Quantum bond vibrations in a C₁₄H₈ skeleton with two five-membered rings and two six-membered rings

In a Su–Schrieffer–Heeger model without Coulomb terms, 14 π electrons in all, each of spin ½, move on 14 carbon atoms, bonded along 1–2–3–4–5–6–7–8–9–1, 3–7, 5–14–13–12–11–6, 8–10–11. The one-electron matrix h has −t on each of the 17 bonds, and each t is the coordinate of its own untruncated oscillator, with the potential (t − 1)²/κ and the quantum ω. In units of an unstrained bond's hopping, κ = 0.4 and ω = 0.1. Enclose the ground energy E, counted from the free oscillators' zero-point energy.

Bounds are rounded outwards (lower ones down, upper ones up), and both terms of a bond's energy are rounded so as to lower it. The tables' gaps come from the printed numbers.

At t = 1, det(x + h) = x(x − 1)(x + 1)(x² − 3)(x⁴ + x³ − 5x² − 3x + 4)(x⁵ − x⁴ − 7x³ + 5x² + 8x − 4). The occupied Hückel levels are −2.586, −1.891, −1.732, −1.335, −1.000, −0.705, −0.456, which give −19.410. A Lewis structure that doubles 1–2, 3–4, 5–14, 6–7, 8–9, 10–11, 12–13, at t = 1.4, gives E ≤ −7·2.4 = −16.8.

At any geometry the electrons' energy is at least −tr|X|, with X = h − μ, and tr|X| ≤ tr(A + XA⁻¹X)/2 for every matrix A > 0. That is quadratic in the t's, so H lies above a set of softened harmonic oscillators. For μ = 0 and a diagonal A, each atom adds −A/2. A bond gains −ct², with c the mean of 1/A on its two atoms, and its ground energy is −c/(1 − κc) + (ω/2)(√(1 − κc) − 1).
A = 2, as in McClelland's bound, gives E ≥ −14·1 − 17(0.625 + 0.0053) = −24.7151. Better, take A = 1.8 on the eight atoms with two bonds and 2.2 on the six atoms with three bonds:
four bonds of type 2–2: c = 5/9, 1 − κc = 7/9, energy −0.7143 − 0.006
eight bonds of type 2–3: c = 50/99, 1 − κc = 79/99, energy −0.633 − 0.0054
five bonds of type 3–3: c = 5/11, 1 − κc = 9/11, energy −0.5556 − 0.0048
So E ≥ −(8·1.8 + 6·2.2)/2 − 4·0.7203 − 8·0.6384 − 5·0.5604 = −24.5904.

From above, relaxing the bonds to t = 1 + κp, with p the bond order, moves the levels to −3.15, −2.34, −2.13, −1.68, −1.22, −0.86, −0.58, at an elastic cost of 2.243. From the unrounded levels, that determinant gives E ≤ −21.652, and mixing in states with one phonon and one electron–hole pair gives E ≤ −21.693 (30 ms). The unrounded levels' HOMO–LUMO gap goes from 0.456 to 0.576. The tables give upper minus lower bound relative to the upper bound's gain over Hückel, here 2.283. The choice A = |X|, with μ at the Fermi level, makes the inequality exact at one geometry. At the relaxed one its diagonal is 1.68, 1.57, 1.95, 1.42, 1.95, 1.80, 1.80, 1.95, 1.57, 1.42, 1.95, 1.57, 1.68, 1.57. The first two rows are worked above, and each later bound is a separate certificate with a full matrix A.
A | E ≥ | gap
a number | −24.7151 | 132%
by number of bonds | −24.5904 | 127%
|X| with every t ≈ 1.23 | −21.870 | 7.8%
|X| at the relaxed geometry | −21.854 | 7.1%
optimized (20 ms) | −21.842 | 6.5%

At the relaxed geometry the comparison potential touches the true one and is convex, so for classical nuclei that geometry is the global minimum (to 10⁻⁶ in energy). The optimized A leaves frequencies of 0.66 to 0.90 times ω. Against the determinant it loses 0.190, 4.4% of that in the potential's minimum and 95.6% in zero-point energy, while the phonon admixture gains 0.041. Uncertified:
bonds | Hückel p | relaxed t | mean t in the lower bound
1–2, 1–9, 12–13, 13–14 | 0.67 | 1.27 | 1.27
2–3, 5–14, 8–9, 11–12 | 0.56 | 1.22 | 1.22
3–4, 4–5, 8–10, 10–11 | 0.57 | 1.23 | 1.23
3–7, 5–6, 6–11, 7–8 | 0.49 | 1.19 | 1.19
6–7 | 0.56 | 1.23 | 1.22

one change | range of relaxed t | E ≥, relaxed A | E ≥, optimized A | E ≤ | gap
ω = 0.03 | as above | −21.713 | −21.712 | −21.665 | 2.1%
ω = 0.3 | as above | −22.258 | −22.182 | −21.762 | 18%
ω = 0.5 | as above | −22.661 | −22.490 | −21.819 | 28%
ω = 1 | as above | −23.669 | −23.187 | −21.931 | 50%
κ = 0.1 | 1.05 to 1.07 | −20.023 | −20.022 | −19.982 | 7.0%
κ = 0.2 | 1.10 to 1.13 | −20.634 | −20.631 | −20.553 | 6.8%
κ = 0.3 | 1.15 to 1.20 | −21.245 | −21.238 | −21.124 | 6.7%
κ = 1.2 | 1.57 to 1.80 | unstable | −26.677 | −26.231 | 6.5%
κ = 1.5 | 1.69 to 2.13 | unstable | −28.524 | −27.927 | 7.0%